CH⁶⁺ at a bond length of 0.8: a two-sided bound from Temple's inequality, and the terms that raise the lower bound

An electron moves around two fixed nuclei on the z axis: A, of charge 6, at z = −0.4, and B, of charge 1, at z = 0.4. Its distances are a from A and b from B. E is the ground-state energy. In atomic units, without the constant Coulomb energy between A and B,
  H = −∇²/2 + V, with V = −6/a − 1/b.
The task is to bound E from both sides, without a basis set. Proved bounds are rounded outwards at each step, starting from unrounded values. The window and the final percentages come from the printed energies, and a number after “at most” is rounded up.

Use the prolate spheroidal coordinates λ = 5(a + b)/4 and μ = 5(a − b)/4, and let p = λ² − μ², so that λ ≥ 1, −1 ≤ μ ≤ 1 and V = 25μ/(2p) − 35λ/(2p). The lowest state is unique and has no nodes, so it is a function of λ and μ. With Δ = ∇²,
  |∇λ|² = 25(λ² − 1)/(4p), |∇μ|² = 25(1 − μ²)/(4p), ∇λ·∇μ = 0, Δλ = 25λ/(2p), Δμ = −25μ/(2p).

Let E₁ be the next level among states of this form, or the start of their continuum if there is none. On these states (H − E)(H − E₁) ≥ 0, as no level lies between. For a trial state with mean ⟨H⟩ < E₁ and variance σ² = ⟨H²⟩ − ⟨H⟩², that gives
  ⟨H⟩ − σ²/(E₁ − ⟨H⟩) ≤ E ≤ ⟨H⟩ (Temple's inequality).
E₁ may be replaced by a proved lower bound that is still above ⟨H⟩, but not by a variational estimate, which is too high. So first bound E₁ from below.

Give the nuclei shares κ₁ and κ₂ of the kinetic energy, with κ₁ + κ₂ = 1. The two parts are hydrogen-like, with levels −18/(κ₁n²) and −1/(2κ₂n²) for n ≥ 1. At the best split, these add up to −(6/n₁ + 1/n₂)²/2. By Weyl's inequality, n₁ = n₂ = 1 bounds the lowest level, and n₁ = 2, n₂ = 1 the second. This proves E₁ ≥ −8.

That argument ignores how much the two nuclei's lowest orbitals overlap. The Birman–Schwinger principle uses it. Let T = (k² − ∇²)/2. The eigenvalues of T⁻¹(1/a) are 1/(kn) for n ≥ 1, and the largest belongs to the Sturmian exp(−ka). So in the inner product ⟨f|T|g⟩,
  kT⁻¹(6/a + 1/b) ≤ 7/2 + (6Π₁ + Π₂)/2,
where Π₁ and Π₂ project on the two nuclei's Sturmians. Their overlap is O = (1 + w) exp(−w), with w = 0.8k, so the second largest eigenvalue of 6Π₁ + Π₂ is Λ = 3.5 − √(6.25 + 6O²). At most one level lies below −k²/2 if 7/2 + Λ/2 ≤ k. Iterate, working from unrounded values and rounding k up:
  k | O | Λ | 7/2 + Λ/2
  4 | 0.1712 | 0.9651 | 3.9825
  3.99 | 0.1722 | 0.9646 | 3.9823
The condition holds at k = 3.99, which proves E₁ ≥ −8.0.

The better of these is E₁ ≥ −8. Now take ψ = P exp(−S). For any function g,
  H(g exp(−S)) = (Wg + ∇S·∇g − Δg/2) exp(−S), with W = V + ΔS/2 − |∇S|²/2.
The variance is the mean square of Hψ/ψ − ⟨H⟩, the deviation of the local energy. Each round shows how much of it lies in a few regions, but chooses its term by scanning a fixed list of 16 terms for P and 3 for S, with S limited to three terms in all. A constant in a denominator is tried at two values, and the better is used. Terms are ranked by the lower bound that they give. The best term, one of the next four, the one with the lowest ⟨H⟩ and a few drawn at random are shortlisted and optimized more thoroughly, and the best of them is kept. A large variational calculation, which is no part of the proof, is done first to set the regions and the constants, to measure gains and to judge when to stop.
The tables below are only computed. Those of the shortlists use unrounded values, and leave out near-ties with the best. For each state that is kept, P is optimized again after S is rounded, and ⟨H⟩ and σ² are enclosed by quadrature with rigorous error bounds.

Start with S = 2.418λ + 2.38μ and P = 1.
Then ⟨H⟩ ≈ −19.252499 and σ² ≤ 0.0414. Temple's correction is at most 0.0414/11.2 ≤ 0.00370, which proves −19.25620 ≤ E ≤ −19.25249.

Round 1. Of five regions, which may overlap, those with the most variance are:
  region | probability | share of σ² | mean deviation there
  b < 0.5 | 2% | 71% | −0.9
  λ > 1.82 | 8% | 8% | 0.19
  μ > −0.3 | 6% | 80% | −0.48
With S = αλ + βμ, some shortlisted terms for P have these values of ∇S·∇g − Δg/2:
  g = λμ⁴: (75λ(3μ⁴ − 2μ²) + 100βλ(μ³ − μ⁵) + 25αμ⁴(λ² − 1))/(4p)
  g = μ⁴: (50(5μ⁴ − 3μ²) + 100β(μ³ − μ⁵))/(4p)
  g = μ²: (−25 + 50βμ + 75μ² − 50βμ³)/(4p)
  g = 1/(1 + λ − μ): (25(λ + μ)/(1 + λ − μ)² + 25α(1 − λ²)/(1 + λ − μ)² + 25β(1 − μ²)/(1 + λ − μ)² + 25(μ² − λ²)/(1 + λ − μ)³)/(4p)
With all the parameters optimized again for each shortlisted term:
  term | its coefficient | ⟨H⟩ | σ² | lower bound
  λμ⁴ in P | 0.0063 | −19.253272 | 0.0278 | −19.25574
  μ⁴ in P | 0.0070 | −19.253321 | 0.0274 | −19.25576
  μ² in P | 0.039 | −19.254104 | 0.0133 | −19.25529
  μ³ in S | 0.012 | −19.253442 | 0.0256 | −19.25572
  1/(1 + λ − μ) in P | 0.36 | −19.252683 | 0.0324 | −19.25556
Keep μ² in P. Rounded, S = 2.42λ + 2.31μ and P = 1 + 0.039μ².
Then ⟨H⟩ ≈ −19.254117 and σ² ≤ 0.0132. Temple's correction is at most 0.0132/11.2 ≤ 0.00118, which proves −19.25530 ≤ E ≤ −19.25411.

Round 2. Of five regions, which may overlap, those with the most variance are:
  region | probability | share of σ² | mean deviation there
  b < 0.5 | 2% | 65% | −0.21
  λ > 1.82 | 8% | 19% | 0.17
  μ > −0.3 | 7% | 66% | −0.06
With S = αλ + βμ, some shortlisted terms for P have these values of ∇S·∇g − Δg/2:
  g = μ: (25β(1 − μ²) + 25μ)/(4p)
  g = λ²: (25 − 50αλ − 75λ² + 50αλ³)/(4p)
  g = λ²μ²: (25(μ² − λ²) + 50α(λ³μ² − λμ²) + 50β(λ²μ − λ²μ³))/(4p)
  g = μ³: (75(2μ³ − μ) + 75β(μ² − μ⁴))/(4p)
With all the parameters optimized again for each shortlisted term:
  term | its coefficient | ⟨H⟩ | σ² | lower bound
  μ in P | −0.33 | −19.254373 | 0.00589 | −19.25490
  λ² in P | −0.012 | −19.254345 | 0.00880 | −19.25513
  λ²μ² in P | no gain (meaning under about 1% of what is left to gain)
  μ³ in P | 0.027 | −19.254358 | 0.00684 | −19.25497
  1/(1 + λ − μ) in P | 0.12 | −19.253927 | 0.0147 | −19.25523
  μ³ in S | −0.020 | −19.254347 | 0.00725 | −19.25499
Keep μ in P. Rounded, S = 2.42λ + 1.94μ and P = 1 + 0.164μ² − 0.33μ.
Then ⟨H⟩ ≈ −19.2543616 and σ² ≤ 0.00604. Temple's correction is at most 0.00604/11.2 ≤ 5.40×10⁻⁴, which proves −19.254902 ≤ E ≤ −19.254361.

Round 3. Of five regions, which may overlap, those with the most variance are:
  region | probability | share of σ² | mean deviation there
  b < 0.5 | 2% | 24% | 0.06
  λ > 1.82 | 8% | 41% | 0.17
  μ > −0.3 | 7% | 27% | 0.02
With S = αλ + βμ, some shortlisted terms for P have these values of ∇S·∇g − Δg/2:
  g = μ⁶: (75(7μ⁶ − 5μ⁴) + 150β(μ⁵ − μ⁷))/(4p)
  g = λ: (25α(λ² − 1) − 25λ)/(4p)
  g = 1/λ²: (75/λ⁴ + 50α/λ³ − 25/λ² − 50α/λ)/(4p)
With all the parameters optimized again for each shortlisted term:
  term | its coefficient | ⟨H⟩ | σ² | lower bound
  μ⁶ in P | 0.0059 | −19.2543745 | 0.00504 | −19.254822
  λ in P | −0.017 | −19.2543786 | 0.00579 | −19.254893
  1/λ² in P | −0.012 | −19.2545396 | 0.00261 | −19.254771
  λ²μ² in P | −0.0048 | −19.2544048 | 0.00522 | −19.254868
  μ⁴ in P | 0.022 | −19.2543808 | 0.00439 | −19.254771
  μ² in S | −0.092 | −19.2543805 | 0.00434 | −19.254767
Keep μ² in S, although 1/λ² in P gives a lower ⟨H⟩. Rounded, S = 2.42λ + 1.56μ − 0.094μ² and P = 1 + 0.273μ² − 0.72μ.
Then ⟨H⟩ ≈ −19.2543812 and σ² ≤ 0.00435. Temple's correction is at most 0.00435/11.2 ≤ 3.89×10⁻⁴, which proves −19.254771 ≤ E ≤ −19.254381.

Round 4. Of five regions, which may overlap, those with the most variance are:
  region | probability | share of σ² | mean deviation there
  a < 0.08 | 7% | 8% | −0.027
  λ > 1.82 | 8% | 56% | 0.17
  μ < −0.97 | 8% | 17% | 0.006
With S = αλ + βμ + γμ², some shortlisted terms for P have these values of ∇S·∇g − Δg/2:
  g = μ⁵: (125(3μ⁵ − 2μ³) + 125β(μ⁴ − μ⁶) + 250γ(μ⁵ − μ⁷))/(4p)
  g = μ²/λ: (−25/λ + 25μ²/λ³ + 25αμ²/λ² + 50βμ/λ + 75μ²/λ + 100γμ²/λ − 25αμ² − 50βμ³/λ − 100γμ⁴/λ)/(4p)
  g = 1/λ²: (75/λ⁴ + 50α/λ³ − 25/λ² − 50α/λ)/(4p)
  g = 1/(0.5 + λ): (25α(1 − λ²)/(0.5 + λ)² + 25λ/(0.5 + λ)² + 25(1 − λ²)/(0.5 + λ)³)/(4p)
  g = λ²μ²: (25(μ² − λ²) + 50α(λ³μ² − λμ²) + 50β(λ²μ − λ²μ³) + 100γ(λ²μ² − λ²μ⁴))/(4p)
  g = λ²: (25 − 50αλ − 75λ² + 50αλ³)/(4p)
With all the parameters optimized again for each shortlisted term:
  term | its coefficient | ⟨H⟩ | σ² | lower bound
  μ⁵ in P | 0.0073 | −19.2543844 | 0.00416 | −19.254754
  μ²/λ in P | −0.026 | −19.2544978 | 0.00211 | −19.254685
  1/λ² in P | −0.015 | −19.2545450 | 0.00108 | −19.254641
  1/(0.5 + λ) in P | −0.082 | −19.2545096 | 0.00174 | −19.254664
  λ²μ² in P | −0.0060 | −19.2544206 | 0.00363 | −19.254743
  λ² in P | −0.014 | −19.2544917 | 0.00188 | −19.254659
Keep 1/λ² in P. Rounded, S = 2.433λ + 1.56μ − 0.094μ² and P = 1 + 0.27μ² − 0.706μ − 0.015/λ².
Then ⟨H⟩ ≈ −19.25454979 and σ² ≤ 0.00104. Temple's correction is at most 0.00104/11.2 ≤ 9.29×10⁻⁵, which proves −19.2546427 ≤ E ≤ −19.2545497.
The last table's best bound is within the search's tolerance of the large calculation's E, so stop here.

The window is 9.3×10⁻⁵ wide, at most 4.9×10⁻⁶ of the binding energy below the continuum at 0. The large variational calculation gives E ≈ −19.2545956 and E₁ ≤ −6.1 (computed). So 51% of the window lies below E, and a better bound on E₁ could cut Temple's correction by at most 15%.